A particle in a hexomino

· · A ·
· · B C
D E F ·

A to F are unit squares. Bound the lowest eigenvalue λ of the continuum −∇² in the lettered region, with ψ = 0 on its walls. Where is the coarse lower bound's slack?

Bounds are rounded outwards (lower ones down, upper ones up). Gaps come from the printed bounds.

Enlarging the region lowers λ, so the enclosing 4×3 box gives λ ≥ π²(1/16 + 1/9) ≥ 1.713. Rounding it into a disc of the same area 6 also lowers it (Faber–Krahn), so λ ≥ 2.4048²π/6 ≥ 3.028. Along a wall-to-wall chord of length ℓ, the kinetic energy is at least π²/ℓ² per unit probability. Summed over the axis-parallel chords through a point, 1/ℓ² is 1/9 + 1/9 = 2/9 in F; 1/9 + 1/4 = 13/36 in B; 1/9 + 1 = 10/9 in A, D and E; 1/4 + 1 = 5/4 in C. So λ ≥ 2π²/9 ≥ 2.193.

The inscribed 1×3 rectangle ABF gives λ ≤ 10π²/9 ≤ 10.97. A better trial state mixes the normalized ground states of three rectangles, each extended by zero: u₁ on ABF (1×3, level 10.97), u₂ on DEF (3×1, level 10.97) and u₃ on BC (2×1, level 12.34). Where they overlap, (∫uᵢuⱼ, ∫∇uᵢ·∇uⱼ) is (0.128, 0.282) for u₁u₂; (0.429, 1.54) for u₁u₃. These are rounded to the safe side, and ψ = 10u₁ + 4u₂ + 7u₃ has ∫ψ² ≥ 235.3 and ∫|∇ψ|² ≤ 2115.34, so λ ≤ 8.990.

Hersch's method gives each shared edge its own number p, and adds p∫ψ² over that edge to the energy on one side and −p∫ψ² on the other, which changes nothing in total. Each square then separates into intervals with these Robin coefficients at their ends (∞ at walls), and λ is at least the lowest square's level. The table gives each interval's two coefficients and its ground state, with rounded constants and coordinates measured within the square, and adds up the exact levels, each rounded down.

square | x ends: ground state | y ends: ground state | level ≥
A | (∞, ∞): sin(πx) | (−1.9, ∞): sinh(1.80(1−y)) | 9.86 − 3.24 = 6.62
B | (∞, 1.9): sin(2.27x) | (0.4, 1.9): cos(1.28y − 0.30) | 5.14 + 1.63 = 6.77
C | (−1.9, ∞): sinh(1.80(1−x)) | (∞, ∞): sin(πy) | −3.24 + 9.86 = 6.62
D | (∞, −1.9): sinh(1.80x) | (∞, ∞): sin(πy) | −3.24 + 9.86 = 6.62
E | (1.9, −1.8): sinh(1.80x + 1.8) | (∞, ∞): sin(πy) | −3.24 + 9.86 = 6.62
F | (1.8, ∞): sin(2.25(1−x)) | (∞, −0.4): sin(1.26y) | 5.04 + 1.59 = 6.63

Hence λ ≥ 6.62, set by A, C, D and E. Subdividing tightens this. Each row below uses the optimal p on its grid for the lower bound, and Rayleigh–Ritz with piecewise biquadratic functions for the upper one. Graded parts grow as 1:3:5:… from both ends.

parts per side | numbers p | functions | lower | upper | gap/upper | time
1 | 5 | 11 | 6.71 | 8.01 | 16% | 8 ms
2 equal | 34 | 69 | 7.06 | 7.88 | 10% | 10 ms
4 equal | 164 | 329 | 7.40 | 7.80 | 5.1% | 20 ms
8 equal | 712 | 1425 | 7.59 | 7.77 | 2.3% | 70 ms
8 graded | 712 | 1425 | 7.668 | 7.753 | 1.1% | 80 ms
16 graded | 2960 | 5921 | 7.725 | 7.750 | 0.32% | 0.3 s

The certificate's 6.62 closes 76% of the gap between Faber–Krahn's 3.028 and the upper bound 7.750.

With undivided squares, the best p makes all 6 levels equal, and their Lagrange multipliers act as probabilities. On the best trial state the 6 inequalities have a total slack of 7.750 − 6.71 ≈ 1.0. The shares, uncertified, are:

square | multiplier | trial probability | slack
B | 50.7% | 56.3% | 54.0%
F | 25.7% | 22.3% | 34.8%
C | 11.7% | 10.7% | 4.7%
A | 4.7% | 6.2% | 3.2%
E | 7.0% | 4.3% | 3.3%
D | 0.2% | 0.2% | <0.1%